Driven two-photon Jaynes–Cummings model: lowest level of a sector

A doublet (σz = ±1, σ₊ = σ₋† = |↑⟩⟨↓|) couples to an untruncated oscillator a. In units of a's quantum,
H = a†a + 2.5σz + 0.6(a²σ₊ + a†²σ₋) + (σ₊ + σ₋).
Enclose the lowest energy E among the states that H connects to |1,↓⟩ (one quantum).

Bounds are rounded outwards (lower ones down, upper ones up). Gaps, misses and percentage errors come from the printed numbers.

a²σ₊ annihilates |1,↓⟩, and σ₊ and a†²σ₋ alternately generate |1,↓⟩, |1,↑⟩, |3,↓⟩, |3,↑⟩, |5,↓⟩, …. In this chain d(n) = ⟨n|H|n⟩ and β(n) = ⟨n−1|H|n⟩², counting sites from 0.
|2j+1,↓⟩: d(2j) = (2j+1) − 2.5 = 2j − 1.5, β(2j) = 0.36(2j+1)(2j).
|2j+1,↑⟩: d(2j+1) = (2j+1) + 2.5 = 2j + 3.5, β(2j+1) = 1.
Thus d = −1.5, 3.5, 0.5, 5.5, 2.5, 7.5, 4.5, 9.5, … and β = 0, 1, 2.16, 1, 7.2, 1, 15.12, 1, ….

For any weight q > 0, a link can lower the energy by at most qψ(n)² + (β/q)ψ(n−1)², by a completed square. So H ≥ diag R, with R(n) = d(n) − q(n) − β(n+1)/q(n+1) and q(0) = 0. The weights q(2j) = 0.6(2j+1) and q(2j+1) = 4 give, for n ≥ 1,
R(2j) = 2j − 1.5 − 0.6(2j+1) − 0.25 = 0.8j − 2.35,
R(2j+1) = 2j + 3.5 − 4 − 0.6(2j+2) = 0.8j − 1.7.
So R = −1.75, −1.7, −1.55, −0.9, −0.75, … and E ≥ R(0) = −1.75.

Now keep sites 0 to 4 exact. For the tail, q(2j) = 0.8(2j+1) and q(2j+1) = 5 give, for n ≥ 1,
R(2j) = 2j − 1.5 − 0.8(2j+1) − 0.2 = 0.4j − 2.5,
R(2j+1) = 2j + 3.5 − 5 − 0.45(2j+2) = 1.1j − 2.4.
Beyond site 4, R(n) ≥ R(6) = −1.3 ≥ x = −1.7389, so there the pivots of H − x, eliminated inwards by p(n) = d(n) − x − β(n+1)/p(n+1), are at least q(n). From q(5) = 5, rounding down:
p(4): 4.2389 − 1/5 → 4.0389
p(3): 7.2389 − 7.2/4.0389 → 5.4562
p(2): 2.2389 − 1/5.4562 → 2.0556
p(1): 5.2389 − 2.16/2.0556 → 4.1881
p(0): 0.2389 − 1/4.1881 → 0.0001
All are positive, so E ≥ −1.7389. The state ψ = (100, −24, 17, −3, 2) has Σψ² = 10878 and Σdψ² = −15000 + 2016 + 144.5 + 49.5 + 10 = −12780, and the links subtract 2(2400√1 + 408√2.16 + 51√1 + 6√7.2) ≥ 6133.4, so ⟨H⟩ ≤ (−12780 − 6133.4)/10878 ≤ −1.7386.

The coupling lowers the level by S = d(0) − E ≈ 0.239. Each row is a separate certificate, whose pivots keep more digits than the worked ones.
last site kept | lower (pivots) | upper (chain cut there) | gap/S | time
1 | −2.10 (tail) | −1.69 | 1.7 | 3 ms
2 | −1.7393 | −1.7343 | 0.021 | 3 ms
3 | −1.7388 | −1.7376 | 0.0050 | 3 ms
5 | −1.738763 | −1.738745 | 7.5e-5 | 4 ms
6 | −1.73876071 | −1.73876003 | 2.8e-6 | 3 ms
8 | −1.7387604454 | −1.7387604412 | 1.8e-8 | 3 ms
(tail): set by the least R further out.

The bound −1.75 misses by 4.7% of S, of which 81% is ⟨R⟩ − R(0) and 19% the dropped squares. Uncertified, ⟨a†a⟩ ≈ 1.06 and ⟨σz⟩ ≈ −0.893.

Second-order perturbation theory about site 0 gives −1.5 − 1/5 ≈ −1.7000, which is too high by 16% of S. Fourth order adds (1/5²)(1/5 − 2.16/2) ≈ −0.0352, and the sum, −1.7352, is too high by 1.5% of S.

With the couplings scaled by λ, new round weights, and the miss and S taken from each row's upper bound:
λ | bound from the least R | E | its miss/S
0.25 | −1.5250 | [−1.5127, −1.5126] | 98%
0.5 | −1.5625 | [−1.5523, −1.5522] | 20%
1.5 | −2.763 | [−2.175, −2.174] | 87%